Free energy of a mixed-spin Heisenberg cluster of six sites

Quantum spins a, b, c, d, f of size 1 and e of size 1/2 have H = ΣJ S·S′ = a·b + a·c + a·e + b·d + b·f + c·d + c·f + d·f. With ħ and Boltzmann's constant 1, bound F = −T ln Z at T = 2.

Bounds are rounded outwards (lower ones down, upper ones up), and the gaps between them come from the printed numbers.

There are 3⁵ × 2 = 486 states. With X = S(S + 1) = 2 and 3/4, the means mₙ of Hⁿ over them are m₁ = 0, m₂ = ΣJ²XX′/3 = (7×2² + (3/4)×2)/3 = 59/6 and, with two triangles, bdf and cdf, m₃ = (2/3)ΣΠ(JX) − ΣJ³XX′/6 = (2/3)(2×8) − (59/2)/6 = 23/4. Exact integer traces give the next ones as 20059/72, 163705/432, 9711017/864, 37834937/1728.

Adding angular momenta, b·(a + d + f) ≥ −4, a·(c + e) ≥ −5/2 and (c·d + c·f + d·f) ≥ −3, so H ≥ −19/2. Parallel spins give the ceiling 15/2.

Z/486 is the mean over the spectrum of φ(x) = exp(−(1/2)x), whose derivatives alternate in sign. A Gauss, Radau or Lobatto rule replaces the spectrum by a few weighted nodes with the same first K moments. It fixes none, one or both of those two ends as nodes, and the others are the roots of an orthogonal polynomial. By Hermite's remainder it overestimates Z if it has a node at −19/2, and otherwise underestimates it.
K = 2: Radau gives (118/1201) φ(−19/2) + 0.9017 φ(59/57) ≈ 11.356 + 0.537, so F ≥ −17.325.
   Radau gives (675/793) φ(−59/45) + (118/793) φ(15/2) ≈ 1.640 + 0.003, so F ≤ −13.365.
K = 3: Lobatto gives 0.04357 φ(−19/2) + 0.8541 φ(−305/737) + 0.1023 φ(15/2) ≈ 5.036 + 1.050 + 0.002, so F ≥ −15.986.
   Gauss, from the roots of 354x² − 207x − 3481, gives 0.5464 φ(−2.857) + 0.4536 φ(3.442) ≈ 2.280 + 0.081, so F ≤ −14.090.
K = 4: Radau, from the roots of 91302x² − 236571x − 708193, gives 0.019389 φ(−19/2) + 0.66712 φ(−1.7761) + 0.3135 φ(4.367) ≈ 2.2411 + 1.6214 + 0.0353, so F ≥ −15.094.
   Radau, from the roots of 89274x² + 237033x − 498641, gives 0.32303 φ(−4.0383) + 0.6168 φ(1.383) + 0.06019 φ(15/2) ≈ 2.433 + 0.309 + 0.001, so F ≤ −14.390.
K = 5: Lobatto, from the roots of x² + 0.8913815x − 6.315417, gives 0.0092516 φ(−19/2) + 0.4442708 φ(−2.997956) + 0.4967 φ(2.107) + 0.04980 φ(15/2) ≈ 1.0693 + 1.9890 + 0.1732 + 0.0012, so F ≥ −14.720.
   Gauss, from the roots of x³ − 0.8933x² − 27.81x + 3.034, gives 0.19686 φ(−4.904) + 0.64578 φ(0.1088) + 0.15736 φ(5.688) ≈ 2.286 + 0.612 + 0.009, so F ≤ −14.506.
K = 6: Radau, from the roots of x³ − 3.16959x² − 21.9116x + 20.6904, gives 0.0051687 φ(−19/2) + 0.30130 φ(−3.8712) + 0.57765 φ(0.86550) + 0.1159 φ(6.175) ≈ 0.5974 + 2.0875 + 0.3747 + 0.0053, so F ≥ −14.613.
   Radau, from the roots of x³ + 3.601083x² − 15.87634x − 22.06916, gives 0.111062 φ(−5.70572) + 0.54945 φ(−1.1782) + 0.29998 φ(3.2828) + 0.039503 φ(15/2) ≈ 1.926 + 0.990 + 0.058 + 0.001, so F ≤ −14.552.

Twenty traces took 0.09 s. Gaps are relative to −T ln 486 − F, which is 2.20 at the last row's midpoint, and K = 11 is skipped.
K | F ≥ | F ≤ | gap
6 | −14.613 | −14.552 | 2.8%
7 | −14.578 | −14.563 | 0.68%
8 | −14.5704 | −14.5673 | 0.14%
9 | −14.56853 | −14.56799 | 0.025%
10 | −14.568240 | −14.568144 | 0.0044%
12 | −14.5681721 | −14.5681698 | 0.00010%
For the lower bound at K = 6, the bond-by-bond floor −15 gives −14.750, and the floor −7.79 from a certified diagonalization gives −14.589.

The susceptibility has χT = tr M²e^(−H/T)/Z, with M = ΣSᶻ. The same rules bound that trace, on the spectrum weighted by M², and it is divided by the opposite bound on Z. The mean of M² over all states is ΣX/3 = 43/12, that of M²H is (2/9)ΣJXX′ = 59/9, and higher powers of H give 10423/216, 10537/48, 4367423/2592, 51357559/5184. With K = 12:
T | F ≥ | F ≤ | χT ≥ | χT ≤
8 | −50.089 | −50.088 | 2.861 | 2.862
4 | −25.911 | −25.910 | 2.313 | 2.314
2 | −14.569 | −14.568 | 1.581 | 1.582
1 | −9.957 | −9.954 | 0.899 | 0.904
1/2 | −8.59 | −8.44 | 0.35 | 0.79